Moment hierarchy for the spin-1/2 XY model on the square-hexagon-dodecagon lattice, J = (1, 1, 1)

Spins 1/2 with Pauli matrices X, Y, Z sit on the infinite square-hexagon-dodecagon lattice (4.6.12). Its 2D cell has twelve sites (A1 to A12), and A10(−1,1) is A10 shifted by (−1,1) cells. Each cell's 18 bonds form three symmetry classes:
class 1, J₁ = 1: A1–A4, A2–A3, A5–A6, A7–A9, A8–A11, A10–A12 (making dimers)
class 2, J₂ = 1: A1–A2, A3–A4, A5–A11, A6–A8, A7–A10, A9–A12 (making dimers)
class 3, J₃ = 1: A1–A5, A2–A10(−1,1), A3–A8(0,1), A4–A9, A6–A7, A11–A12(−1,0) (making dimers)
H = Σ J (XᵢXⱼ + YᵢYⱼ) counts each bond once. Bound the ground-state energy per site, e.

Bounds and proved ranges are rounded outwards (lower ends down, upper ends up). Gaps and percentages come from the printed numbers.

Let t₁, t₂, t₃ be the means of ⟨XX + YY⟩ over each class. Then e = 0.5 t₁ + 0.5 t₂ + 0.5 t₃. Averaged over spin rotations about z, a bond has ⟨XX⟩ = ⟨YY⟩ = t/2. Squares give a first bound. Products are symmetrized, so that anticommuting strings cancel, and a string outside H is bounded by ±1.
Call A1 site 0 and A4, A2, A5 sites 1 to 3, with T₁ = X₀X₁+Y₀Y₁, T₂ = X₀X₂+Y₀Y₂ and T₃ = X₀X₃+Y₀Y₃. For V = 4.9 + T₁ + T₂ + T₃,
  0 ≤ V² = 24.01 + 9.8 T₁ + 9.8 T₂ + 9.8 T₃ + T₁² + 2T₁T₂ + 2T₁T₃ + T₂² + 2T₂T₃ + T₃².
On average T₁ = t₁, T₂ = t₂, T₃ = t₃, T₁² ≤ 4, T₁T₂ ≤ 2, T₁T₃ ≤ 2, T₂² ≤ 4, T₂T₃ ≤ 2 and T₃² ≤ 4, so 9.8 t₁ + 9.8 t₂ + 9.8 t₃ ≥ −48.01.
Multiplying by 5/98 gives e ≥ −2.4495.

Any state bounds e from above. These repeat a unit along the given cell vectors, perhaps with commuting or disjoint gates on top, so that interval arithmetic can evaluate them on the infinite lattice.
optimized unit | repeated by | e ≤
twelve unentangled spins | (1,0) (0,1) | −1.5 + 10⁻⁶
twelve spins with 18 commuting gates exp(−iθSᶻSᶻ), one a bond, in local axes | (1,0) (0,1) | −1.6723
one 12-site cluster | (1,0) (0,1) | −1.6752
one 12-site cluster joined by two 4-site gates | (1,0) (0,1) | −1.7055

The matrix ⟨P†Q⟩ over any list of operators is positive semidefinite in every state. A ground state averaged over symmetries keeps its energy, so entries can be equated under translations and 12 point operations, and many vanish or coincide by spin symmetries and time reversal. Optimizing over the remaining entries, or moments, is a semidefinite program, whose dual certificate is verified in interval arithmetic. The list is centred on A1, with 1 included, and reach is the sum of an operator's sites' distances from the centre, in bonds. For example, with A1, A4, A2, A5 as sites 0 to 3, the matrix's real part includes
P \ Q | X₀ | X₁ | X₂ | iZ₀Y₂ | iZ₀Y₃
X₀ | 1 | (1/2)t₁ | (1/2)t₂ | (1/2)t₂ | (1/2)t₃
X₁ | (1/2)t₁ | 1 | ⟨X₁X₂⟩ | 0 | 0
X₂ | (1/2)t₂ | ⟨X₁X₂⟩ | 1 | −⟨Z₀Z₂⟩ | 0
iZ₀Y₂ | (1/2)t₂ | 0 | −⟨Z₀Z₂⟩ | 1 | ⟨Y₂Y₃⟩
iZ₀Y₃ | (1/2)t₃ | 0 | 0 | ⟨Y₂Y₃⟩ | 1

rung | operators added (how many) | moments | e ≥ | relative gap to −1.7055 | uncertified t₁, t₂, t₃ | seconds
1 | X, Y, Z to reach 1 (12); H's own bond strings to reach 1 (6) | 12 | −2.1214 | 24% | −1.41, −1.41, −1.41 | <0.1
2 | X, Y, Z to reach 4 (75); H's own bond strings to reach 7 (60) | 283 | −2.1214 | 24% | −1.41, −1.41, −1.41 | 0.1
3 | other Pauli strings on bonds to reach 3 (63) | 467 | −1.8006 | 5.6% | −1.21, −1.21, −1.18 | 0.2
4 | products of spins two steps apart to reach 2 (72) | 940 | −1.7848 | 4.6% | −1.21, −1.20, −1.16 | 0.7
5 | three-spin products to reach 2 (81) | 1292 | −1.7722 | 3.9% | −1.21, −1.20, −1.14 | 1
6 | X, Y, Z to reach 6 (156); H's own bond strings to reach 9 (90); other Pauli strings on bonds to reach 7 (210); products of spins two steps apart to reach 4 (189); three-spin products to reach 5 (351) | 6858 | −1.7432 | 2.2% | −1.20, −1.18, −1.10 | 70
Three-spin products live on connected triples.

Starting from rung 5's −1.7722, each group of operators is either dropped or extended by one shell, and the extensions' gains were used to choose rung 6:
operators | e ≥ if dropped | next reach (how many) | moments | e ≥ if extended
X, Y, Z | −1.7952 | 5 (111) | 1740 | −1.7669
H's own bond strings | −1.7737 | 9 (90) | 1578 | −1.7696
other Pauli strings on bonds | −1.7815 | 5 (126) | 1741 | −1.7652
products of spins two steps apart | −1.7817 | 4 (189) | 2249 | −1.7633
three-spin products | −1.7848 | 3 (243) | 1589 | −1.7647
Dropping X, Y, Z costs most, 0.023 or 34% of that rung's gap. Of the extensions that were run, that of products of spins two steps apart gains most, 0.0089 or 13% of that rung's gap. Adding other Pauli strings on bonds gained 0.3208 at first, but only 0.0093 of that is lost by dropping them now.

Rung 6 raises the −2.4495 worked out above to −1.7432, with a separate certificate that isn't printed. So −1.7432 ≤ e ≤ −1.7055, which is 0.2055 to 0.2432 below the unentangled state's −1.5. Quantum Monte Carlo on 768 sites at temperature 1/10 gives an uncertified −1.7170 ± 0.0005, 69% of the way from the lower bound to the upper. Minimizing and maximizing a mean under rung 5 and e ≤ −1.7055 bounds it too.
symmetry-averaged mean | rung 6, uncertified | best trial state | proved range
t₁ | −1.202 | −1.169 | −1.512 to −0.850
t₂ | −1.182 | −1.157 | −1.509 to −0.836
t₃ | −1.102 | −1.085 | −1.468 to −0.743
XX on A1–A3 (2 steps) | 0.474 | not run | 0.318 to 0.607
XX on A1–A6 (2 steps) | 0.430 | not run | 0.264 to 0.551
XX on A1–A7 (3 steps) | −0.416 | not run | −0.597 to −0.137
XX on A1–A8 (3 steps) | −0.406 | not run | not run
XX on A1–A10 (4 steps) | 0.397 | not run | not run

At other values of J₃, rung 5 and a state with commuting gates, its repeating unit and angles chosen afresh for each row, give these bounds, beside the rung's uncertified means:
J₃ | e ≥ | e ≤ | relative gap | t₁ | t₂ | t₃ | XX on A1–A3
0.25 | −1.4385 | −1.3048 | 10% | −1.38 | −1.38 | −0.45 | 0.50
0.5 | −1.5212 | −1.4155 | 7.5% | −1.31 | −1.31 | −0.83 | 0.50
0.75 | −1.6375 | −1.5383 | 6.4% | −1.26 | −1.26 | −1.01 | 0.49
1.25 | −1.9211 | −1.8168 | 5.7% | −1.15 | −1.14 | −1.25 | 0.46
1.5 | −2.0833 | −1.9713 | 5.7% | −1.08 | −1.07 | −1.35 | 0.43
2 | −2.4406 | −2.3083 | 5.7% | −0.94 | −0.93 | −1.50 | 0.38